The zero-point energy of springs on a graph of six sites and seven bonds

Each site has a position x and a momentum p = −i∂/∂x. Enclose the lowest eigenvalue E₀ of
  (a) 2H = Σ pᵢ² + 3x₁² + x₂² + 2x₃² + 3x₄² + 3x₅² + 3x₆² + 4(x₁ − x₂)² + (x₁ − x₃)² + (x₂ − x₃)² + 4(x₂ − x₄)² + (x₃ − x₅)² + (x₄ − x₅)² + 4(x₄ − x₆)²
  (b) 2H = Σ pᵢ² + 3x₁² + 4x₂² + 2x₃² + 3x₄² + 4x₅² + 4x₆² + 3(x₁ − x₂)² + 3(x₁ − x₃)² + 3(x₂ − x₃)² + (x₂ − x₄)² + (x₃ − x₅)² + 3(x₄ − x₅)² + (x₄ − x₆)²

Bounds are rounded outwards (lower ones down, upper ones up), and the rounded matrix W has its diagonal lowered where the proof needs it. Percentages come from the rounded numbers as printed.

(a) The potential is xᵀKx/2, with K = [[8, −4, −1, 0, 0, 0], [−4, 10, −1, −4, 0, 0], [−1, −1, 5, 0, −1, 0], [0, −4, 0, 12, −1, −4], [0, 0, −1, −1, 5, 0], [0, 0, 0, −4, 0, 7]]. Dropping the springs gives E₀ ≥ 1/2 + √2/2 + 2√3 ≥ 4.6712, and a product of Gaussians gives E₀ ≤ ½Σ√Kᵢᵢ = √2 + √3 + √5 + √7/2 + √10/2 ≤ 8.2864. The exact answer is ½ tr √K, so let W be a rounded, symmetric √K. With A = ∇ + Wx and R = K − W², 2H = A†·A + ΣWᵢᵢ + xᵀRx. If R is diagonally dominant then R ⪰ 0, and ½ tr W is a lower bound. The energy of the state exp(−xᵀWx/2) exceeds that by ¼ tr(RW⁻¹), which is at most (tr R)/(4w) if W ⪰ w > 0.

Keeping only the diagonal and the bonds, take W = [[2.5, −0.7, −0.2, 0, 0, 0], [−0.7, 2.7, −0.2, −0.7, 0, 0], [−0.2, −0.2, 2, 0, −0.2, 0], [0, −0.7, 0, 3.1, −0.2, −0.7], [0, 0, −0.2, −0.2, 2, 0], [0, 0, 0, −0.7, 0, 2.3]].
Then R = [[1.22, −0.4, −0.24, −0.49, −0.04, 0], [−0.4, 1.69, −0.2, 0.06, −0.18, −0.49], [−0.24, −0.2, 0.88, −0.18, −0.2, 0], [−0.49, 0.06, −0.18, 1.37, 0.02, −0.22], [−0.04, −0.18, −0.2, 0.02, 0.92, −0.14], [0, −0.49, 0, −0.22, −0.14, 1.22]], whose diagonal dominates by 0.05, 0.36, 0.06, 0.4, 0.34, 0.37. So E₀ ≥ 7.3. Gershgorin's discs give w = 1.1, and E₀ ≤ 7.3 + 7.3/(4·1.1) = 1971/220 ≤ 8.9591, which does not improve on the earlier upper bound.

Take W = [[2.7, −0.72, −0.24, −0.08, −0.02, −0.02], [−0.72, 2.96, −0.24, −0.66, −0.04, −0.08], [−0.24, −0.24, 2.16, −0.04, −0.24, −0.02], [−0.08, −0.66, −0.04, 3.3, −0.2, −0.7], [−0.02, −0.04, −0.24, −0.2, 2.18, −0.02], [−0.02, −0.08, −0.02, −0.7, −0.02, 2.5]].
Then R = [[0.1268, −0.0376, −0.0148, −0.0228, −0.0052, −0.0148], [−0.0376, 0.2188, 0.0184, 0.0004, 0, −0.0452], [−0.0148, 0.0184, 0.1596, −0.0212, 0.0188, 0.0364], [−0.0228, 0.0004, −0.0212, 0.1364, 0.0444, 0.0008], [−0.0052, 0, 0.0188, 0.0444, 0.1476, −0.0548], [−0.0148, −0.0452, 0.0364, 0.0008, −0.0548, 0.2524]], whose diagonal dominates by 0.0316, 0.1172, 0.05, 0.0468, 0.0244, 0.1004. So E₀ ≥ 7.9. Gershgorin's discs give w = 1.22, and E₀ ≤ 7.9 + 1.0416/(4·1.22) ≤ 8.1135.

Hence 7.9 ≤ E₀ ≤ 8.1135, a gap of 6.2% of the upper bound on what the springs add (8.1135 − 4.6712 = 3.4423). Numerically (uncertified) E₀ ≈ 8.0063, so the upper bound has 50% of the slack.

(b) Now K = [[9, −3, −3, 0, 0, 0], [−3, 11, −3, −1, 0, 0], [−3, −3, 9, 0, −1, 0], [0, −1, 0, 8, −3, −1], [0, 0, −1, −3, 8, 0], [0, 0, 0, −1, 0, 5]]. Without springs, E₀ ≥ 3 + √2/2 + √3 ≥ 5.4391, and a product of Gaussians gives E₀ ≤ ½Σ√Kᵢᵢ = 3 + 2√2 + √5/2 + √11/2 ≤ 8.6048.

Take W = [[2.7, −0.5, −0.6, 0, 0, 0], [−0.5, 3, −0.5, −0.2, 0, 0], [−0.6, −0.5, 2.7, 0, −0.2, 0], [0, −0.2, 0, 2.6, −0.5, −0.2], [0, 0, −0.2, −0.5, 2.6, 0], [0, 0, 0, −0.2, 0, 2.1]].
Then R = [[1.1, −0.45, −0.01, −0.1, −0.12, 0], [−0.45, 1.46, −0.45, 0.12, −0.2, −0.04], [−0.01, −0.45, 1.06, −0.2, 0.06, 0], [−0.1, 0.12, −0.2, 0.91, −0.4, −0.06], [−0.12, −0.2, 0.06, −0.4, 0.95, −0.1], [0, −0.04, 0, −0.06, −0.1, 0.55]], whose diagonal dominates by 0.42, 0.2, 0.34, 0.03, 0.07, 0.35. So E₀ ≥ 7.85. Gershgorin's discs give w = 1.4, and E₀ ≤ 7.85 + 6.03/(4·1.4) = 4999/560 ≤ 8.9268, which does not improve on the earlier upper bound.

Take W = [[2.8, −0.55, −0.55, 0, 0, 0], [−0.55, 3.15, −0.55, −0.2, −0.05, 0], [−0.55, −0.55, 2.8, −0.05, −0.2, 0], [0, −0.2, −0.05, 2.65, −0.55, −0.2], [0, −0.05, −0.2, −0.55, 2.65, 0], [0, 0, 0, −0.2, 0, 2.15]].
Then R = [[0.555, −0.03, −0.2225, −0.1375, −0.1375, 0], [−0.03, 0.43, −0.05, 0.105, 0.07, −0.04], [−0.2225, −0.05, 0.5125, 0.0525, 0.035, −0.01], [−0.1375, 0.105, 0.0525, 0.5925, −0.105, −0.04], [−0.1375, 0.07, 0.035, −0.105, 0.6325, −0.11], [0, −0.04, −0.01, −0.04, −0.11, 0.3375]], whose diagonal dominates by 0.0275, 0.135, 0.1425, 0.1525, 0.175, 0.1375. So E₀ ≥ 8.1. Gershgorin's discs give w = 1.45, and E₀ ≤ 8.1 + 3.06/(4·1.45) = 1251/145 ≤ 8.6276, which does not improve on the earlier upper bound.

Hence 8.1 ≤ E₀ ≤ 8.6048, a gap of 16% of the upper bound on what the springs add (8.6048 − 5.4391 = 3.1657). Numerically E₀ ≈ 8.3809, so the lower bound has 56% of the slack.